Glauber dynamics of the Ising antiferromagnet on the checkerboard lattice

Every site of the checkerboard lattice (each site has 4 axial bonds and 2 diagonal bonds) has a spin + or −. A configuration's weight has a factor 3/4 per axial bond with equal spins and 4/5 per diagonal bond with equal spins. At rate 1 each site is redrawn given the rest. Bound the generator's least nonzero decay rate Δ, for all large periodic systems whose sides are multiples of 6 cells.

All bounds and ranges are rounded outwards (lower limits down, upper ones up). The percentage width comes from the printed bounds.

Dobrushin's bound. A one-site difference between two coupled copies heals at rate 1. It spreads to a neighbour no faster than its influence, the total variation by which it changes that neighbour's law. So Δ ≥ 1 − Σ influence. Throughout, outside neighbours are treated as independent, even if shared or adjacent, which only adds cases. A site's law, as one neighbour (the partner) changes, with one row for each value of its odds:
other neighbours | odds +:− without the partner | P(+) if the partner is +, − | influence (decimals rounded up)
axial bond (largest only):
axial +++, diagonal −− | 675:1024 | 2025/6121, 225/481 | 0.1370
axial ++−, diagonal ++ | 12:25 | 9/34, 16/41 | 175/1394
axial ++−, diagonal +− | 3:4 | 9/25, 1/2 | 7/50
axial ++−, diagonal −− | 75:64 | 225/481, 25/41 | 0.1420
axial +−−, diagonal ++ | 64:75 | 16/41, 256/481 | 0.1420
axial +−−, diagonal +− | 4:3 | 1/2, 16/25 | 7/50
axial +−−, diagonal −− | 25:12 | 25/41, 25/34 | 175/1394
axial −−−, diagonal ++ | 1024:675 | 256/481, 4096/6121 | 0.1370
diagonal bond (largest only):
axial ++++, diagonal − | 405:1024 | 81/337, 2025/6121 | 0.0905
axial +++−, diagonal + | 9:20 | 9/34, 9/25 | 81/850
axial +++−, diagonal − | 45:64 | 9/25, 225/481 | 0.1078
axial ++−−, diagonal + | 4:5 | 16/41, 1/2 | 9/82
axial ++−−, diagonal − | 5:4 | 1/2, 25/41 | 9/82
axial +−−−, diagonal + | 64:45 | 256/481, 16/25 | 0.1078
axial +−−−, diagonal − | 20:9 | 16/25, 25/34 | 81/850
axial −−−−, diagonal + | 1024:405 | 4096/6121, 256/337 | 0.0905
With the largest influences rounded up, 1 − (4·0.142 + 2·9/82) gives Δ ≥ 0.212.

Pairs. Minus the generator is a sum H of projectors hₓ = 1 − (conditional average over site x), which commute unless adjacent, so H² ≥ H + Σ{h,h′} over bonds. Also {h,h′} ≥ −c(h + h′), with c the two sites' maximal correlation given the rest. The largest distinct values:
bond | their odds without each other | joint weights | c²
axial | 75:64, 75:64 | [[5625,6400], [6400,4096]] | 0.02016
diagonal | 4:5, 4:5 | [[16,25], [25,25]] | 225²/(41·50·41·50) = 81/6724
So the largest c on each bond equals the largest influence, and this gains nothing on Dobrushin.

The coefficient of h may depend on the other sites, which h leaves alone. An exact check shows {h,h′} + ah + a′h′ ≥ 0 with these a, listed by the site's odds without its partner, for partner +, −:
diagonal bond: 81:320 → 0.094, 0.068; 405:1024 → 0.096, 0.089; 1024:405 → 0.089, 0.096; 320:81 → 0.068, 0.094; 9:20 → 0.104, 0.092; 45:64 → 0.113, 0.105; 64:45 → 0.105, 0.113; 20:9 → 0.092, 0.104; 4:5 → 0.115, 0.106; 5:4 → 0.106, 0.115
axial bond: 27:100 → 0.142, 0.086; 675:1024 → 0.144, 0.133; 75:64 → 0.137, 0.149; 64:75 → 0.149, 0.137; 1024:675 → 0.133, 0.144; 64:27 → 0.11, 0.148; 100:27 → 0.086, 0.142; 27:64 → 0.148, 0.11; 12:25 → 0.154, 0.114; 25:12 → 0.114, 0.154; 3:4 → 0.147, 0.136; 4:3 → 0.136, 0.147
Over its bonds, a site's a add up, for example, to 0.092 + 0.113 + 0.11 + 3·0.147 = 0.756 amid axial +++−, diagonal +−; 2·0.115 + 2·0.149 + 2·0.114 = 0.756 amid axial ++−−, diagonal ++; 0.106 + 0.106 + 2·0.136 + 2·0.136 = 0.756 amid axial ++−−, diagonal +−; 2·0.105 + 3·0.137 + 0.133 = 0.754 amid axial +−−−, diagonal ++; 0.113 + 0.092 + 0.11 + 3·0.147 = 0.756 amid axial +−−−, diagonal +−; 2·0.105 + 0.133 + 3·0.137 = 0.754 amid axial +++−, diagonal −−; 2·0.115 + 2·0.149 + 2·0.114 = 0.756 amid axial ++−−, diagonal −−. The largest possible sum is 0.756, so Δ ≥ 0.244.

Clusters. A semidefinite program shares the products in H² among the bonds and the connected sets of k sites, so that each set's Σb{h,h′} + Σah is ≥ 0 for every boundary. Then Δ ≥ 1 − Σa, summed over the sets that contain a site.
k | shapes | boundary cases | Δ ≥ (each a constant) | Δ ≥ (each a depends on the neighbours) | unknowns in the latter | seconds
2 | 2 | 133 | 0.212 | 0.247 | 44 | 0.1
3 | 4 | 2394 | 0.599 | 0.611 | 274 | 7
Without the positive products of non-neighbours, k = 3 gives 0.611.

Upper bound. Δ ≤ ⟨H²⟩/⟨H⟩ for any test function. Take Σεₓuₓ, with u = 1, −1 on +, − and ε changing sign across axial bonds only. With dₓ = hₓuₓ, the ratio is 1 + 2Σ_bonds Re(ε*ε′)⟨dd′⟩/Σ_sites |ε|²⟨d²⟩. Each average lies between its extremes over all boundary conditions of a surrounding patch:
patch | ⟨d²⟩ | ⟨dd′⟩ axial | ⟨dd′⟩ diagonal | Δ ≤
10 sites (0.03 s) | 0.892 to 0.928 | 0.117 to 0.126 | 0.0887 to 0.0969 | 0.705
14 sites (0.05 s) | 0.903 to 0.927 | 0.119 to 0.125 | 0.0916 to 0.0958 | 0.694
20 sites (0.7 s) | 0.917 to 0.924 | 0.122 to 0.124 | 0.0937 to 0.0954 | 0.679
Per cell, the last is 1 + (−8·0.122 + 4·0.0954)/(2·0.924). So 0.611 ≤ Δ ≤ 0.679, a width of 10% of the upper bound.